Two-mode Rabi model: bounds on ⟨b†b⟩

A doublet (σz = ±1, σ₊ = σ₋† = |↑⟩⟨↓|) couples to untruncated oscillators a and b. In units of a's quantum,
H = a†a + 1.5b†b + 2.5σz + 0.25(ab + a†b†)(σ₊ + σ₋).
Enclose ⟨b†b⟩ in the lowest of the states that H connects to |0,0,↑⟩ (no quanta in a, none in b).

Bounds, which may include a small safety margin, are rounded outwards (lower ones down, upper ones up), and pivots are rounded down. Widths come from the printed numbers.

abσ₋ annihilates |0,0,↑⟩, and a†b†σ₋ and a†b†σ₊ alternately generate |0,0,↑⟩, |1,1,↓⟩, |2,2,↑⟩, |3,3,↓⟩, |4,4,↑⟩, …. In this chain d(n) = ⟨n|H|n⟩ and β(n) = ⟨n−1|H|n⟩², counting sites from 0.
|2j,2j,↑⟩: d(2j) = 2j + 1.5(2j) + 2.5 = 5j + 2.5, β(2j) = 0.0625(2j)².
|2j+1,2j+1,↓⟩: d(2j+1) = (2j+1) + 1.5(2j+1) − 2.5 = 5j, β(2j+1) = 0.0625(2j+1)².
Thus d = 2.5, 0, 7.5, 5, 12.5, 10, 17.5, 15, … and β = 0, 0.0625, 0.25, 0.5625, 1, 1.5625, 2.25, 3.0625, ….

The lowest state is a trial state for H + εb†b, whose lowest level therefore obeys E(ε) ≤ E(0) + ε⟨b†b⟩. So E(0) is needed from above, and E(±ε) from below. The state ψ = (10, −100, 7, −1) has Σψ² = 10150 and Σdψ² = 250 + 367.5 + 5 = 622.5, and the links subtract 2(1000√0.0625 + 700√0.25 + 7√0.5625) ≥ 1210.5, so ⟨H⟩ ≤ (622.5 − 1210.5)/10150 ≤ −0.0579. Its own value of b†b, (10000 + 98 + 3)/10150 ≈ 0.995, is no bound.

For ε = 0.05, d(2j) = 5.1j + 2.5 and d(2j+1) = 5.1j + 0.05. For any weight q > 0, a link can lower the energy by at most qψ(n)² + (β/q)ψ(n−1)², by a completed square. So H ≥ diag R, with R(n) = d(n) − q(n) − β(n+1)/q(n+1) and q(0) = 0. The weights q(2j) = 1.25(2j) and q(2j+1) = 1.25(2j+1) give
R(2j) = 5.1j + 2.5 − 1.25(2j) − 0.05(2j+1) = 2.5j + 2.45,
R(2j+1) = 5.1j + 0.05 − 1.25(2j+1) − 0.05(2j+2) = 2.5j − 1.3.
Beyond site 3, R(n) ≥ R(5) = 3.7 ≥ x = −0.0084, so there the pivots of H − x, eliminated inwards by p(n) = d(n) − x − β(n+1)/p(n+1), are at least q(n). From q(4) = 5, rounding down:
p(3): 5.1584 − 1/5 → 4.9584
p(2): 7.6084 − 0.5625/4.9584 → 7.4949
p(1): 0.0584 − 0.25/7.4949 → 0.025
p(0): 2.5084 − 0.0625/0.025 → 0.0084
All are positive, so E(0.05) ≥ −0.0084.

For ε = −0.05, d(2j) = 4.9j + 2.5 and d(2j+1) = 4.9j − 0.05. The same q gives R(2j) = 2.3j + 2.45 and R(2j+1) = 2.3j − 1.4. Beyond site 3, R(n) ≥ R(5) = 3.2 ≥ x = −0.1079, and from q(4) = 5:
p(3): 4.9579 − 1/5 → 4.7579
p(2): 7.5079 − 0.5625/4.7579 → 7.3896
p(1): 0.0579 − 0.25/7.3896 → 0.024
p(0): 2.6079 − 0.0625/0.024 → 0.0037
So E(−0.05) ≥ −0.1079.

Hence ⟨b†b⟩ ≥ (−0.0084 + 0.0579)/0.05 = 0.99 and ⟨b†b⟩ ≤ (−0.0579 + 0.1079)/0.05 = 1. With more digits in the energies, and ⟨b†b⟩ ≈ 0.995 as the scale:
last site kept | ε | lower | upper | width/⟨b†b⟩
1 | ±0.1 | −0.01 | 1.99 | 2.0
1 | ±0.01 | −9.0 | 10.9 | 20
1 | ±0.001 | −99 | 101 | 201
3 | ±0.1 | 0.9945 | 0.9959 | 0.0014
3 | ±0.01 | 0.9931 | 0.9974 | 0.0043
3 | ±0.001 | 0.974 | 1.016 | 0.042
6 | ±0.1 | 0.99478 | 0.99567 | 8.9e-4
6 | ±0.01 | 0.995189 | 0.995277 | 8.8e-5
6 | ±0.001 | 0.9952286 | 0.9952377 | 9.1e-6

The curvature −E″(0) ≈ 0.0088 adds about 0.0088|ε| to the width at small ε, while errors in the energies are divided by |ε|. From the row with last site 6 and ε = ±0.001, 0.9952286 ≤ ⟨b†b⟩ ≤ 0.9952377.